Lower bounds from smaller clusters, for an exciton on a neutral donor with hole mass 10 and electron masses 2 and 1 in a plane

Four point charges move in a continuous plane, with H = Σ pᵢ²/2mᵢ + Σᵢ<ⱼ qᵢqⱼ/rᵢⱼ and ħ = 1. Particles 1 to 4 have charges +1, +1, −1, −1 and masses ∞, 10, 2, 1. E is the bottom of the spectrum. Labels such as 13 name groups of particles. Bound E by splitting H.

Bounds are rounded outwards (lower ones down, upper ones up). Gaps, and percentages of them, come from the printed numbers.

If H is split into pieces, E is at least the sum of their ground energies. An attraction −g/r with kinetic energy νk²/2, where the momentum k is conjugate to the separation, has the ground energy −2g²/ν. An isolated pair has ν = 1/mᵢ + 1/mⱼ:
attracting pairs | g | ν | energy alone
13 | 1 | 0.5 | −4
14 | 1 | 1 | −2
23 | 1 | 0.6 | −10/3
24 | 1 | 1.1 | −20/11

Drop the repulsions (12, 34) and divide each particle's kinetic energy equally among its attractions. Rounded down, the pairs get ν₁₃ = 0.25; ν₁₄ = 0.5; ν₂₃ = 0.3; ν₂₄ = 0.55, so E ≥ −2[1/0.25 + 1/0.5 + 1/0.3 + 1/0.55] ≥ −22.304. Better, particle 2 gives all to 23; 3 gives 0.6 to 13 and 0.4 to 23; 4 gives 0.5 to 14 and 0.5 to 24. Then ν₁₃ = ν₂₃ = 0.3; ν₁₄ = ν₂₄ = 0.5, and E ≥ −2[2 × 1/0.3 + 2 × 1/0.5] ≥ −21.334.

Any combination Σcₙpₙ with cⱼ − cᵢ = 1 (and c₁ = 0) is conjugate to the separation of i and j. A semidefinite program picks
k₁₃ = 0.244p₂ + p₃ + 0.097p₄, ν₁₃ = 0.35
k₁₄ = 0.094p₂ + 0.037p₃ + p₄, ν₁₄ = 0.571
k₂₃ = −0.387p₂ + 0.613p₃ − 0.125p₄, ν₂₃ = 0.388
k₂₄ = −0.163p₂ − 0.051p₃ + 0.837p₄, ν₂₄ = 0.594
To three decimals, Σνk² is 0.1p₂² + 0.498p₃² + 0.996p₄² + 0.001p₂·p₃ − 0.001p₂·p₄, and twice the kinetic energy is 0.1p₂² + 0.5p₃² + p₄². Unrounded, the latter minus the former is positive semidefinite. So E ≥ −2[1/0.35 + 1/0.571 + 1/0.388 + 1/0.594] ≥ −17.739.

A triple can also keep part of a repulsion. Each takes a positive part of the kinetic form, which fixes its three ν (rounded here, with their shares of the isolated values; the rest of each is spent in triples that lack that pair). Its energy is at least inf (hφ)/φ for its Hamiltonian h and any φ > 0 (Barta). Here log φ is a polynomial of 255 terms in compactified distances, and Bernstein expansions verify the infimum. With optimized shares:
134: potential −0.36/r₁₃ − 0.55/r₁₄ + 0.54/r₃₄, with ν₁₃ = 0.1423 (28%), ν₁₄ = 0.3193 (32%), ν₃₄ = 0.3215 (21%). Its pair 14 alone would have −1.895, and the triple is above −1.9209.
234: potential −0.3/r₂₃ − 0.5/r₂₄ + 0.46/r₃₄, with ν₂₃ = 0.1336 (22%), ν₂₄ = 0.3315 (30%), ν₃₄ = 0.1449 (9.7%). Its pair 24 alone would have −1.508, and the triple is above −1.5323.
123: potential −0.64/r₁₃ − 0.7/r₂₃ + 0.75/r₁₂, with ν₁₃ = 0.3314 (66%), ν₂₃ = 0.4003 (67%), ν₁₂ = 0.0178 (18%). Its pair 13 alone would have −2.472, and the triple is above −3.2315, by a smaller φ of 71 terms.
124: potential −0.45/r₁₄ − 0.5/r₂₄ + 0.25/r₁₂, with ν₁₄ = 0.5181 (52%), ν₂₄ = 0.5515 (50%), ν₁₂ = 0.0058 (5.8%). Its pair 24 alone would have −0.9066, and the triple is above −1.7153, by a smaller φ of 71 terms.
So E ≥ −1.9209 − 1.5323 − 3.2315 − 1.7153 ≥ −8.400.

From above, 200 correlated Gaussians give E ≤ −6.593, in ball arithmetic. Relative to that energy:
pieces | E ≥ | gap | seconds
pairs, equal shares | −22.304 | 238% | –
pairs, tuned shares | −21.334 | 224% | –
pairs, mixed momenta | −17.739 | 169% | 0.02
triples | −8.400 | 27% | 260
Thus −8.400 ≤ E ≤ −6.593, from the row for triples. Triples close 84% of the gap that pairs leave.

The rest is uncertified. The triples' own trial energies add up to −7.971, so up to about 24% of their gap comes from bounding them, and the rest from the splitting. With the repulsions dropped, the best triples would give about −16.6. In the Gaussian state the repulsion is 2.96 (12) and 2.52 (34), or 49% of the pairs' gap of 11.146. Each triple's mean in that state exceeds its bound. The last column is the loss, relative to |E|, of the best splitting without that triple and its copies.
triple | mean | excess, over all copies | loss without it
134 | −1.3904 | 0.5305 | 13%
234 | −0.9734 | 0.5589 | 11%
123 | −2.8229 | 0.4086 | 49%
124 | −1.4069 | 0.3084 | 7.1%

The relaxations' optimal ⟨1/r⟩, beside the Gaussian state's:
pairs | coupling | pairs' optimum | triples' optimum | Gaussians
12 | +1 | dropped | 2.6 | 2.96
13 | −1 | 11.4 | 6.5 | 6.73
14 | −1 | 7.01 | 4.0 | 3.42
23 | −1 | 10.3 | 5.4 | 5.06
24 | −1 | 6.73 | 4.1 | 3.46
34 | +1 | dropped | 1.4 | 2.52